Completing the square for a well between two plateaus

(a) A particle on the line has H = −d²/dx² + V with V = −tanh⁴x + 12 tanh²x + (1/2) tanh x (ħ²/2m = 1). E₀ is its lowest energy. Bound E₀ from below by factorizing H, and from above by a trial state.
(b) As in (a), with V = −tanh⁴x + 12 tanh²x + tanh x.
(c) As in (a), with V = −tanh⁴x + 12 tanh²x + 2 tanh x.

Bounds are rounded outwards (lower ones down, upper ones up). Gaps, and the percentages by which bounds miss, come from the rounded numbers as printed.

(a) Put t = tanh x ∈ (−1, 1), so that t′ = 1 − t² and V = −t⁴ + 12t² + t/2, which tends to 21/2 on the left and 23/2 on the right.

For real W(x), integrating ‖ψ′ + Wψ‖² by parts gives H = A†A + U, with A = d/dx + W and U = V + W′ − W². As A†A ≥ 0, E₀ ≥ inf U, and a number lies under U if the difference can be written with no negative term.

With W = at, U = −t⁴ + (−a² − a + 12)t² + t/2 + a, and inf U is largest near a = 2.79. For W = 11t/4,
  W′ = 11/4 − 11t²/4 and W² = 121t²/16
  U = −t⁴ + 27t²/16 + t/2 + 11/4
  U − 347/128 = −t⁴ + 27t²/16 + t/2 + 5/128 = (t + 1/6)²[(t + 1)(4/3 − t) + 1/144] + (19/72)(t + 1/12)² ≥ 0
so E₀ ≥ 347/128 > 2.7109.

With W = bt + a, U = −t⁴ + (−b² − b + 12)t² + (1/2 − 2ab)t + b − a², and inf U is largest near a = 0.0876 and b = 2.85. For W = 57t/20 + 7/80,
  W′ = 57/20 − 57t²/20 and W² = 3249t²/400 + 399t/800 + 49/6400
  U = −t⁴ + 411t²/400 + t/800 + 18191/6400
  U − 71/25 = −t⁴ + 411t²/400 + t/800 + 3/1280 = t²(t + 1)(1 − t) + 11t²/400 + (t/800 + 3/1280) ≥ 0
so E₀ ≥ 71/25 = 2.84.

Upper bound. The mean energy of any trial state is at least E₀. Take ψ = φ = e^(−x/16) (sech x)^(23/8), so that ψ′/φ = −23t/8 − 1/16. Averaging over the normalized φ², (n + 23/4)⟨tⁿ⁺¹⟩ = n⟨tⁿ⁻¹⟩ − (1/8)⟨tⁿ⟩, so ⟨t⟩ = −1/46, ⟨t²⟩ = 41/276 and ⟨t⁴⟩ = 1747/34224. Then
  kinetic = ⟨529t²/64 + 23t/64 + 1/256⟩ = 943/768 − 1/128 + 1/256 = 235/192
  potential = ⟨−t⁴ + 12t² + t/2⟩ = −1747/34224 + 41/23 − 1/92 = 58889/34224
and E₀ ≤ 235/192 + 58889/34224 < 2.9447.

So 2.8400 ≤ E₀ ≤ 2.9447, a gap of 3.5% of the zero-point energy (2.95). Numerically (uncertified) E₀ ≈ 2.94385. On the same scale the lower bounds 2.7109 and 2.8400 miss it by 7.9% and 3.5%, and the upper by 0.029%. In the numerical state, and for the last W, ⟨A†A⟩ makes up 1% of E₀ − 71/25 and ⟨U − 71/25⟩ the other 99%.

(b) Put t = tanh x ∈ (−1, 1), so that t′ = 1 − t² and V = −t⁴ + 12t² + t, which tends to 10 on the left and 12 on the right.

With W = at, U = −t⁴ + (−a² − a + 12)t² + t + a, and inf U is largest near a = 2.72. For W = 8t/3,
  W′ = 8/3 − 8t²/3 and W² = 64t²/9
  U = −t⁴ + 20t²/9 + t + 8/3
  U − 1955/768 = −t⁴ + 20t²/9 + t + 31/256 = (t + 1/4)²[(t + 1)(3/2 − t) + 7/16] + 7t²/72 ≥ 0
so E₀ ≥ 1955/768 > 2.5455.

With W = bt + a, U = −t⁴ + (−b² − b + 12)t² + (1 − 2ab)t + b − a², and inf U is largest near a = 0.175 and b = 2.85. For W = 57t/20 + 7/40,
  W′ = 57/20 − 57t²/20 and W² = 3249t²/400 + 399t/400 + 49/1600
  U = −t⁴ + 411t²/400 + t/400 + 4511/1600
  U − 45/16 = −t⁴ + 411t²/400 + t/400 + 11/1600 = t²(t + 1)(1 − t) + 11t²/400 + (t/400 + 11/1600) ≥ 0
so E₀ ≥ 45/16 = 2.8125.

Upper bound. Take ψ = φ = e^(−x/6) (sech x)^(17/6), so that ψ′/φ = −17t/6 − 1/6. Averaging over the normalized φ², (n + 17/3)⟨tⁿ⁺¹⟩ = n⟨tⁿ⁻¹⟩ − (1/3)⟨tⁿ⟩, so ⟨t⟩ = −1/17, ⟨t²⟩ = 13/85 and ⟨t⁴⟩ = 1367/25415. Then
  kinetic = ⟨289t²/36 + 17t/18 + 1/36⟩ = 221/180 − 1/18 + 1/36 = 6/5
  potential = ⟨−t⁴ + 12t² + t⟩ = −1367/25415 + 156/85 − 1/17 = 43782/25415
and E₀ ≤ 6/5 + 43782/25415 = 14856/5083 < 2.9227.

So 2.8125 ≤ E₀ ≤ 2.9227, a gap of 3.7% of the zero-point energy (2.94). Numerically (uncertified) E₀ ≈ 2.92170. On the same scale the lower bounds 2.5455 and 2.8125 miss it by 13% and 3.7%, and the upper by 0.034%. In the numerical state, and for the last W, ⟨A†A⟩ makes up 1% of E₀ − 45/16 and ⟨U − 45/16⟩ the other 99%.

(c) Put t = tanh x ∈ (−1, 1), so that t′ = 1 − t² and V = −t⁴ + 12t² + 2t, which tends to 9 on the left and 13 on the right.

With W = at, U = −t⁴ + (−a² − a + 12)t² + 2t + a, and inf U is largest near a = 2.57. For W = 18t/7,
  W′ = 18/7 − 18t²/7 and W² = 324t²/49
  U = −t⁴ + 138t²/49 + 2t + 18/7
  U − 549/250 = −t⁴ + 138t²/49 + 2t + 657/1750 = (t + 2/5)²[(t + 1)(9/5 − t) + 93/175] + (6/1225)(t + 7/10)² ≥ 0
so E₀ ≥ 549/250 = 2.196.

With W = bt + a, U = −t⁴ + (−b² − b + 12)t² + (2 − 2ab)t + b − a², and inf U is largest near a = 0.350 and b = 2.85. For W = 57t/20 + 7/20,
  W′ = 57/20 − 57t²/20 and W² = 3249t²/400 + 399t/200 + 49/400
  U = −t⁴ + 411t²/400 + t/200 + 1091/400
  U − 109/40 = −t⁴ + 411t²/400 + t/200 + 1/400 = (1/400)(t + 1)² + t²(t + 1)(1 − t) + t²/40 ≥ 0
so E₀ ≥ 109/40 = 2.725.

Upper bound. Take ψ = φ = e^(−x/3) (sech x)^(17/6), so that ψ′/φ = −17t/6 − 1/3. Averaging over the normalized φ², (n + 17/3)⟨tⁿ⁺¹⟩ = n⟨tⁿ⁻¹⟩ − (2/3)⟨tⁿ⟩, so ⟨t⟩ = −2/17, ⟨t²⟩ = 11/68 and ⟨t⁴⟩ = 2417/40664. Then
  kinetic = ⟨289t²/36 + 17t/9 + 1/9⟩ = 187/144 − 2/9 + 1/9 = 19/16
  potential = ⟨−t⁴ + 12t² + 2t⟩ = −2417/40664 + 33/17 − 4/17 = 66951/40664
and E₀ ≤ 19/16 + 66951/40664 < 2.834.

So 2.725 ≤ E₀ ≤ 2.834, a gap of 3.7% of the zero-point energy (2.92). Numerically (uncertified) E₀ ≈ 2.8330. On the same scale the lower bounds 2.196 and 2.725 miss it by 22% and 3.7%, and the upper by 0.034%. In the numerical state, and for the last W, ⟨A†A⟩ makes up 1% of E₀ − 109/40 and ⟨U − 109/40⟩ the other 99%.